Magnetization curves of an Ising model on the square lattice, with J₁, J₂ and J₄

The infinite square lattice consists of the integer points (x, y), with metric R² = x² + y². Each site has a spin σ = ±1, and H = Σ J σᵢσⱼ, counting each pair once, with couplings labelled by symmetry class.

class | R² | example | pairs per site
1 | 1 | (0,0) to (1,0) | 2
2 | 2 | (0,0) to (1,1) | 2
4 | 5 | (0,0) to (2,1) | 4

Bound the least energy per site E₀ at each magnetization M from 0 to 1, for (J₁, J₂, J₄) = (8, 1, −1), (8, 9, 7), (20, 4, 3), (−6, 3, 2), (3, 2, −2) and (3, −1, −1).

With spatial averages M = ⟨σ⟩ and C = ⟨σᵢσⱼ⟩, the energy per site is E = 2J₁C₁ + 2J₂C₂ + 4J₄C₄. An inequality that holds in every state of a small cluster can be averaged over all the cluster's symmetry images. That makes it a linear constraint on these moments in any configuration, periodic or not. Below, a, b, c, … are the values on a cluster's sites, in order, and brackets give the classes of their pairs. Coexisting domains of two structures attain the chord between their points (M, E). Kanamori's method proves a chord to be E₀ by writing E minus the chord as a sum of nonnegative terms.

For (8, 1, −1), E = 16C₁ + 2C₂ − 4C₄. A search of periodic cells suggests these structures, with moments (M, C₁, C₂, C₄):
I: σ = −1 only where x + y ≡ 0 mod 2 (2-site √2×√2 cell); (0, −1, 1, −1); E = −10
II: σ = −1 only where x − y ≡ 0 mod 3 (3-site cell); (1/3, −1/3, 1/3, 1/3); E = −6
III: σ = −1 only where 2x + y ≡ 0 mod 4 (4-site cell); (1/2, 0, 0, 1/2); E = −2
IV: σ = +1 everywhere; (1, 1, 1, 1); E = 14

On the triangle a (0,0), b (1,0), c (2,1) [ab in class 1; bc in 2; ac in 4], ⟨(a+b−c)²⟩ = 3 + 2C₁ − 2C₂ − 2C₄ ≥ 1, as the sum is odd, so L₁ = 1 + C₁ − C₂ − C₄ ≥ 0.
On the square a (0,0), b (1,0), c (0,1), d (1,1) [ab, ac, bd, cd in 1; ad, bc in 2], ⟨(a+b+c+d−1)²⟩ = 5 − 8M + 8C₁ + 4C₂ ≥ 1, so L₂ = 1 − 2M + 2C₁ + C₂ ≥ 0.
Chord I–II is exact, as E − (12M − 10) = 4L₁ + 6L₂ ≥ 0.
On (0,0), (1,0) [in class 1], L₃ = ⟨(1−a)(1−b)⟩ = 1 − 2M + C₁ ≥ 0.
On a (−1,−1), b (0,0), c (1,0), d (0,1) [bc, bd in 1; ab, cd in 2; ac, ad in 4], ⟨(b+c+d−a−1)²⟩ = 5 − 4M + 4C₁ − 4C₄ ≥ 1, so L₄ = 1 − M + C₁ − C₄ ≥ 0.
Chord II–III is exact, as E − (24M − 14) = 2L₂ + 8L₃ + 4L₄ ≥ 0.
On (0,0), (1,1) [in class 2], L₅ = ⟨(1−a)(1−b)⟩ = 1 − 2M + C₂ ≥ 0.
Chord III–IV is exact, as E − (32M − 18) = 12L₃ + 4L₄ + 2L₅ ≥ 0.

So in a field, with energy E − hM, M = 0 for 0 < h < 12, M = 1/3 for 12 < h < 24, M = 1/2 for 24 < h < 32 and M = 1 for h > 32. A linear program at fixed M also bounds E₀, starting from the range that the one-site moment leaves each term alone (Fréchet's inequalities). The table gives its bound at the M of I, II and III as larger clusters are admitted, and the worst gap there, relative to the 10 by which I beats a random arrangement with the same M, which has E = 0.

M | 0 | 1/3 | 1/2 | gap
each term alone (Fréchet) | −22 | −10 | −4 | 120%
plus L on ≤ 3 sites | −22 | −10 | −4 | 120%
plus L on ≤ 4 sites | −10 | −6 | −2 | 0

For (8, 9, 7), E = 16C₁ + 18C₂ + 28C₄. The candidates are:
I: M = 0, E = −26
V: σ = −1 only where y ≡ 0 mod 3 (3-site cell); (1/3, 1/3, −1/3, −1/3); E = −10
VI: σ = −1 only at (0,0), with periods (2,0), (0,2) (4-site 2×2 cell); (1/2, 0, 0, 0); E = 0
IV: M = 1, E = 62

On (0,0), (2,1) [in class 4], L₆ = ⟨(1−a)(1−b)⟩ = 1 − 2M + C₄ ≥ 0.
On (0,0), (2,1), (1,2) [bc in 2; ab, ac in 4], (a+b+c)² ≥ 1 gives L₇ = 1 + C₂ + 2C₄ ≥ 0.
On the sites of L₄, ⟨(a+b+c+d−1)²⟩ = 5 − 8M + 4C₁ + 4C₂ + 4C₄ ≥ 1, so L₈ = 1 − 2M + C₁ + C₂ + C₄ ≥ 0.
Chord I–V is exact, as E − (48M − 26) = 8L₆ + 2L₇ + 16L₈ ≥ 0.
Chord V–VI is exact, as E − (60M − 30) = 2L₅ + 12L₆ + 16L₈ ≥ 0.
Chord VI–IV is exact, as E − (124M − 62) = 16L₃ + 18L₅ + 28L₆ ≥ 0.
So M = 0 for 0 < h < 48, M = 1/3 for 48 < h < 60, M = 1/2 for 60 < h < 124 and M = 1 for h > 124. At M = 0 the linear program's bound, with Fréchet's inequalities always kept, drops from −26 to −30 without L₇. No other single L matters there.

For (20, 4, 3), E = 40C₁ + 8C₂ + 12C₄. The candidates are:
I: M = 0, E = −44
VI: M = 1/2, E = 0
IV: M = 1, E = 60

Chord I–VI is exact, as E − (88M − 44) = 8L₂ + 24L₃ + 12L₆ ≥ 0.
Chord VI–IV is exact, as E − (120M − 60) = 40L₃ + 8L₅ + 12L₆ ≥ 0.
So M = 0 for 0 < h < 88, M = 1/2 for 88 < h < 120 and M = 1 for h > 120.

For (−6, 3, 2), E = −12C₁ + 6C₂ + 8C₄. The candidates are:
VII: σ = −1 only where y ≡ 0, 1 mod 4 (4-site cell); (0, 1/2, 0, −1/2); E = −10
V: M = 1/3, E = −26/3
IV: M = 1, E = 2

On (0,0), (1,0), (0,1) [ab, ac in 1; bc in 2], (b+c−a)² ≥ 1 gives L₉ = 1 − 2C₁ + C₂ ≥ 0.
On the sites of L₄, ⟨(a−b+c+d−1)²⟩ = 5 − 4M − 4C₁ + 4C₄ ≥ 1, so L₁₀ = 1 − M − C₁ + C₄ ≥ 0.
Chord VII–V is exact, as E − (4M − 10) = 2L₇ + 4L₉ + 4L₁₀ ≥ 0.
Chord V–IV is exact, as E − (16M − 14) = 8L₆ + 6L₉ ≥ 0.
So M = 0 for 0 < h < 4, M = 1/3 for 4 < h < 16 and M = 1 for h > 16. At M = 0 the linear program's bound drops from −10 to −12 without L₇, −18 without L₉ and −14 without L₁₀. No other single L matters there.

For (3, 2, −2), E = 6C₁ + 4C₂ − 8C₄. The candidates are:
VIII: σ = −1 only where 2x + y ≡ 0, 1 mod 4 (4-site cell); (0, −1/2, 0, 1/2); E = −7
III: M = 1/2, E = −4
IV: M = 1, E = 2

On the sites of L₇, (b+c−a)² ≥ 1 gives L₁₁ = 1 + C₂ − 2C₄ ≥ 0.
Chord VIII–III is exact, as E − (6M − 7) = (3/2)L₂ + 3L₄ + (5/2)L₁₁ ≥ 0.
Chord III–IV is exact, as E − (12M − 10) = 6L₃ + 4L₁₁ ≥ 0.
So M = 0 for 0 < h < 6, M = 1/2 for 6 < h < 12 and M = 1 for h > 12. At M = 0 the linear program's bound drops from −7 to −17/2 without L₂ and −12 without L₁₁. No other single L matters there.

For (3, −1, −1), E = 6C₁ − 2C₂ − 4C₄. The candidates are:
VIII: M = 0, E = −5
II: M = 1/3, E = −4
IV: M = 1, E = 0

Chord VIII–II is exact, as E − (3M − 5) = 3L₁ + L₂ + L₄ ≥ 0.
Chord II–IV is exact, as E − (6M − 6) = 2L₁ + 2L₃ + 2L₄ ≥ 0.
So M = 0 for 0 < h < 3, M = 1/3 for 3 < h < 6 and M = 1 for h > 6. At M = 0 the linear program's bound drops from −5 to −8 without L₁ and −6 without L₂. No other single L matters there.

The searches whose results were kept took under 0.01 s, with candidate clusters and inequalities already listed.